Testing ten moments of four fermion modes

The c are fermion operators, and n = c†c. Does any state have these means?
  (a) ⟨n₂⟩ = 0.5, ⟨n₃⟩ = 0.5, ⟨n₁n₃⟩ = 0, ⟨n₂n₃⟩ = 0.35, ⟨n₂n₄⟩ = 0, ⟨c†₁c₃⟩ = −0.5, ⟨c†₂c₃⟩ = −0.1, ⟨c†₂c₄⟩ = −0.3, ⟨n₃c†₁c₂⟩ = 0.1, ⟨c†₁c†₂c₄c₃⟩ = 0.45
  (b) ⟨n₂⟩ = 0.44, ⟨n₃⟩ = 0.36, ⟨n₁n₃⟩ = 0.02, ⟨n₂n₃⟩ = 0.32, ⟨n₂n₄⟩ = 0, ⟨c†₁c₃⟩ = −0.14, ⟨c†₂c₃⟩ = 0.18, ⟨c†₂c₄⟩ = 0.44, ⟨n₃c†₁c₂⟩ = −0.02, ⟨c†₁c†₂c₄c₃⟩ = 0.08
  (c) ⟨n₂⟩ = 0.36, ⟨n₃⟩ = 0.8, ⟨n₁n₃⟩ = 0, ⟨n₂n₃⟩ = 0.16, ⟨n₂n₄⟩ = 0.16, ⟨c†₁c₃⟩ = −0.08, ⟨c†₂c₃⟩ = −0.32, ⟨c†₂c₄⟩ = 0.32, ⟨n₃c†₁c₂⟩ = 0, ⟨c†₁c†₂c₄c₃⟩ = −0.16
  (d) ⟨n₂⟩ = 0.2, ⟨n₃⟩ = 0.5, ⟨n₁n₃⟩ = 0.4, ⟨n₂n₃⟩ = 0.1, ⟨n₂n₄⟩ = 0, ⟨c†₁c₃⟩ = 0.1, ⟨c†₂c₃⟩ = 0.2, ⟨c†₂c₄⟩ = −0.2, ⟨n₃c†₁c₂⟩ = −0.2, ⟨c†₁c†₂c₄c₃⟩ = 0

(a) For A = x₁ + x₂·c†₁c₃ + x₃·c†₂c₃ + x₄·c†₄c₂ with real x, every state has ⟨A†A⟩ = xᵀMx ≥ 0 (the G condition). Here Mᵢⱼ is the real part of ⟨Oᵢ†Oⱼ⟩, for the operators O in A. The given means are real, so the adjoint of each operator has the same mean:
  M₁₁ = 1; M₁₂ = ⟨c†₁c₃⟩; M₁₃ = ⟨c†₂c₃⟩; M₁₄ = ⟨c†₂c₄⟩
  M₂₂ = ⟨n₃⟩ − ⟨n₁n₃⟩; M₂₃ = −⟨n₃c†₁c₂⟩; M₂₄ = ⟨c†₁c†₂c₄c₃⟩
  M₃₃ = ⟨n₃⟩ − ⟨n₂n₃⟩; M₃₄ = 0
  M₄₄ = ⟨n₂⟩ − ⟨n₂n₄⟩
With the given numbers, M = [[1, −0.5, −0.1, −0.3], [−0.5, 0.5, −0.1, 0.45], [−0.1, −0.1, 0.15, 0], [−0.3, 0.45, 0, 0.5]]. No principal 2 × 2 minor is negative. Completing squares,
  20xᵀMx = (1/3)(−2x₁ − 2x₂ + 3x₃)² + (1/10)(−6x₁ + 9x₂ + 10x₄)² + (1/510)(−178x₁ + 17x₂)² − (800/17)x₁².

The squared forms are independent, so a negative coefficient makes xᵀMx negative for some x, and no state has these means. For example, A = 1 + 2c†₁c₃ + c†₂c₃ − c†₄c₂ demands 1 + ⟨n₂⟩ + 5⟨n₃⟩ + 4⟨c†₁c₃⟩ + 2⟨c†₂c₃⟩ − 2⟨c†₂c₄⟩ − 4⟨n₁n₃⟩ − ⟨n₂n₃⟩ − ⟨n₂n₄⟩ − 4⟨n₃c†₁c₂⟩ − 4⟨c†₁c†₂c₄c₃⟩ ≥ 0, but 1 + 0.5 + 5·0.5 + 4·(−0.5) + 2·(−0.1) − 2·(−0.3) − 0.35 − 4·0.1 − 4·0.45 = −0.15.

(b) With the given numbers, M = [[1, −0.14, 0.18, 0.44], [−0.14, 0.34, 0.02, 0.08], [0.18, 0.02, 0.04, 0], [0.44, 0.08, 0, 0.44]]. Completing squares,
  50xᵀMx = (1/2)(9x₁ + x₂ + 2x₃)² + (2/11)(11x₁ + 2x₂ + 11x₄)² + (1/7634)(−341x₁ + 347x₂)² − (9623/347)x₁².

No state has these means: A = 1 + c†₁c₃ − 2c†₂c₃ − c†₄c₂ demands 1 + ⟨n₂⟩ + 5⟨n₃⟩ + 2⟨c†₁c₃⟩ − 4⟨c†₂c₃⟩ − 2⟨c†₂c₄⟩ − ⟨n₁n₃⟩ − 4⟨n₂n₃⟩ − ⟨n₂n₄⟩ + 4⟨n₃c†₁c₂⟩ − 2⟨c†₁c†₂c₄c₃⟩ ≥ 0, but 1 + 0.44 + 5·0.36 + 2·(−0.14) − 4·0.18 − 2·0.44 − 0.02 − 4·0.32 + 4·(−0.02) − 2·0.08 = −0.18.

(c) With the given numbers, M = [[1, −0.08, −0.32, 0.32], [−0.08, 0.8, 0, −0.16], [−0.32, 0, 0.64, 0], [0.32, −0.16, 0, 0.2]]. Completing squares,
  25xᵀMx = 4(−x₁ + 2x₃)² + (1/5)(8x₁ − 4x₂ + 5x₄)² + (1/205)(41x₁ + 22x₂)² + (592/41)x₂².

No square has a negative coefficient, which proves nothing by itself. But the means are those of −|1100⟩ − 2|0110⟩ − 2|0101⟩ + 4|0011⟩ (created in the order of the modes), of squared norm 25.

(d) With the given numbers, M = [[1, 0.1, 0.2, −0.2], [0.1, 0.1, 0.2, 0], [0.2, 0.2, 0.4, 0], [−0.2, 0, 0, 0.2]]. Completing squares,
  10xᵀMx = 2(−x₁ + x₄)² + (x₁ + x₂ + 2x₃)² + 7x₁².

The means pass, and are those of |1100⟩ + 2|1010⟩ − 2|1001⟩ − |0110⟩, of squared norm 10.